Weighted cluster bounds for the two-orbital Hubbard model on the two-leg ladder at n = 11/8

Spin-½ electrons move on an infinite one-dimensional lattice with sites A and B in each cell. Each site i also has a second orbital, labelled i′. Each cell's bonds, with the far end's cell offset in brackets, are of two types:
  α (legs): A–A(1), B–B(1), with t = 1, t′ = 0.5
  β (rungs): A–B, with t = 1.5, t′ = 0.75
Each site has three bonds.

  H = Σ_bonds [−t T_ij − t′ T_i′j′] + Σ_sites [U d_i + U₂ d_i′ + U′ n_i n_i′],

with T_ij = Σ_σ (c†_iσ c_jσ + h.c.), n_i = n_i↑ + n_i↓ and d_i = n_i↑ n_i↓. Here U = 2, U₂ = 2 and U′ = 2. There are n = 11/8 electrons per site, or 11/4 per cell, and e is the ground-state energy per site. How well do clusters of 2 to 4 sites bound e from below?

Bounds are rounded outwards (lower ones down, upper ones up), and levels are rounded down unless marked “about”. Unless stated otherwise, gaps and percentages come from the printed numbers.

Single bonds. Sharing each site's terms equally among its bonds writes H − μ Σ (n_i + n_i′), with μ = 0.4, as a sum of two-site operators h.
  α, 2 per cell: h = −T_12 − 0.5 T_1′2′ + (2/3)(d_1 + d_1′ + d_2 + d_2′) + (2/3)(n_1 n_1′ + n_2 n_2′) − (2/15)(n_1 + n_1′ + n_2 + n_2′). With N = 0 to 8 electrons the lowest levels are 0, −17/15, 1/15 − (1/3)√37 ≥ −1.9610, −1.9830, −1.6897, −0.2497, 53/15 − (1/3)√37 ≥ 1.5057, 61/15 and 104/15.
  β, 1 per cell: h = −1.5 T_12 − 0.75 T_1′2′ + (2/3)(d_1 + d_1′ + d_2 + d_2′) + (2/3)(n_1 n_1′ + n_2 n_2′) − (2/15)(n_1 + n_1′ + n_2 + n_2′). The levels are 0, −49/30, 1/15 − (1/3)√82 ≥ −2.9518, −3.2093, −3.1503, −1.4759, 53/15 − (1/3)√82 ≥ 0.5148, 107/30 and 104/15.
A cell has ⟨Σ (n_i + n_i′)⟩ = 2.75, so e ≥ [2 × (−1.983) − 3.2093 + 0.4 × 2.75]/2 ≥ −3.0377.

Upper bounds come from trial states. Uncorrelated sites, filled at random so as to minimize just the on-site terms, have energy 0.75. A Hartree–Fock state with no appreciable local spins and about equal densities on all sites gives e ≤ −0.9490. Matrix-product states of bond dimension 16, 40 and 100 give e ≤ −0.9191, −1.0502 and −1.1062. A gap is the distance from a lower bound to −1.1062, relative to the energy 0.75 + 1.1062 = 1.8562 gained over the uncorrelated sites.

Anderson's clusters. Averaging a ground state over the lattice's symmetries keeps its energy and gives equivalent terms equal means. All sites are equivalent. So if a cluster operator h has the same total coefficient, for each type of term, as one cell of H − μ Σ (n_i + n_i′), then 2e − 2.75μ = ⟨h⟩, which is at least the lowest level λ of h over all sectors of particle number and Sᶻ. Each bound has its own best μ, and a cluster's means refer to a mixture of the lowest states of h with the right density. The table gives the lower bound on e when each total is shared equally, and when the shares are optimized. Sites are named by position, so B1 is site B of cell 1.
row | sites | shape | bonds | largest sector | equal weights | optimized | gap | seconds
(a) | A0 B0 A1 | path | 1α 1β | 400 | −2.4121 | −2.2904 | 64% | 0.6
(b) | A0 B0 A1 B1 | 4-ring | 2α 2β | 4900 | −1.6149 | −1.6149 | 27% | 2
(c) | A0 A1 B1 A2 | star | 2α 1β | 4900 | −1.9044 | −1.7404 | 34% | 12

Number the sites as listed, from 1. Row (a) has bonds α 13, β 12. In its certificate, at μ = 1.14, h is the sum over rows of the coefficient times the average of the operators.
operators | equal share | mean at equal shares (uncertified) | optimized coefficient, rounded
d_i, total 4:
  d_1 | 1/3 | 0.19 | 2.47
  d_2 | 1/3 | 0.04 | 0.58
  d_3 | 1/3 | 0.09 | 0.95
d_i′, total 4:
  d_1′ | 1/3 | 0.11 | 2.59
  d_2′ | 1/3 | 0.07 | 0.46
  d_3′ | 1/3 | 0.07 | 0.95
n_i n_i′, total 4:
  n_1 n_1′ | 1/3 | 0.60 | 2.52
  n_2 n_2′ | 1/3 | 0.22 | 0.54
  n_3 n_3′ | 1/3 | 0.34 | 0.94
n_i, total −2.28:
  n_1 | 1/3 | 0.91 | −0.89
  n_2 | 1/3 | 0.43 | −0.75
  n_3 | 1/3 | 0.66 | −0.64
n_i′, total −2.28:
  n_1′ | 1/3 | 0.75 | −1.35
  n_2′ | 1/3 | 0.70 | −0.38
  n_3′ | 1/3 | 0.67 | −0.55
The terms that leave no choice add −2 T_13 − T_1′3′ − 1.5 T_12 − 0.75 T_1′2′.
With 0, 1, 2, … electrons the lowest levels are about 0.00, −3.29, −5.95, −7.02, −7.716, −7.717, −7.39, −6.52, −5.36, −2.52, 1.11, 7.20, 14.88. The proved minimum gives e ≥ [−7.7166 + 1.14 × 2.75]/2 = −2.2908. A separate certificate, not shown, has less rounded coefficients, and its own minimum over all particle numbers gives −2.2904. Equal weights let ⟨n_1⟩ exceed ⟨n_2⟩ by 0.48, and the optimum brings both to about 0.71.

Reweighting (a) gains 0.1217, or 9.3% of its gap at equal weights. By the unrounded bounds of separate runs, reweighting only n_i with n_i′ gives 81% of that gain, only n_i n_i′ gives 57% and only d_i with d_i′ gives 57%. Reweighting all but n_i with n_i′ gives 91%, all but n_i n_i′ gives 83% and all but d_i with d_i′ gives 86%.

The gap 1.1842 of (a) splits among the terms of H by the difference of their uncertified means:
term | coefficient per site | mean in the bound | in the best trial state | part of the gap
T_ij on α bonds | −1 | 1.3387 | 0.4242 | 0.915
T_i′j′ on α bonds | −0.5 | 1.2714 | 0.5108 | 0.380
T_ij on β bonds | −0.75 | 1.2823 | 1.4003 | −0.089
T_i′j′ on β bonds | −0.375 | 1.2690 | 1.1335 | 0.051
d_i | 2 | 0.1070 | 0.1141 | 0.014
d_i′ | 2 | 0.0763 | 0.0614 | −0.030
n_i n_i′ | 2 | 0.3775 | 0.3488 | −0.057

Result: −1.6149 ≤ e ≤ −1.1062, a gap of 27%. The lower bound comes from row (b), by a separate certificate that is not shown. The best mean-field energy found, −0.9490, is too high by 0.1572 to 0.6659.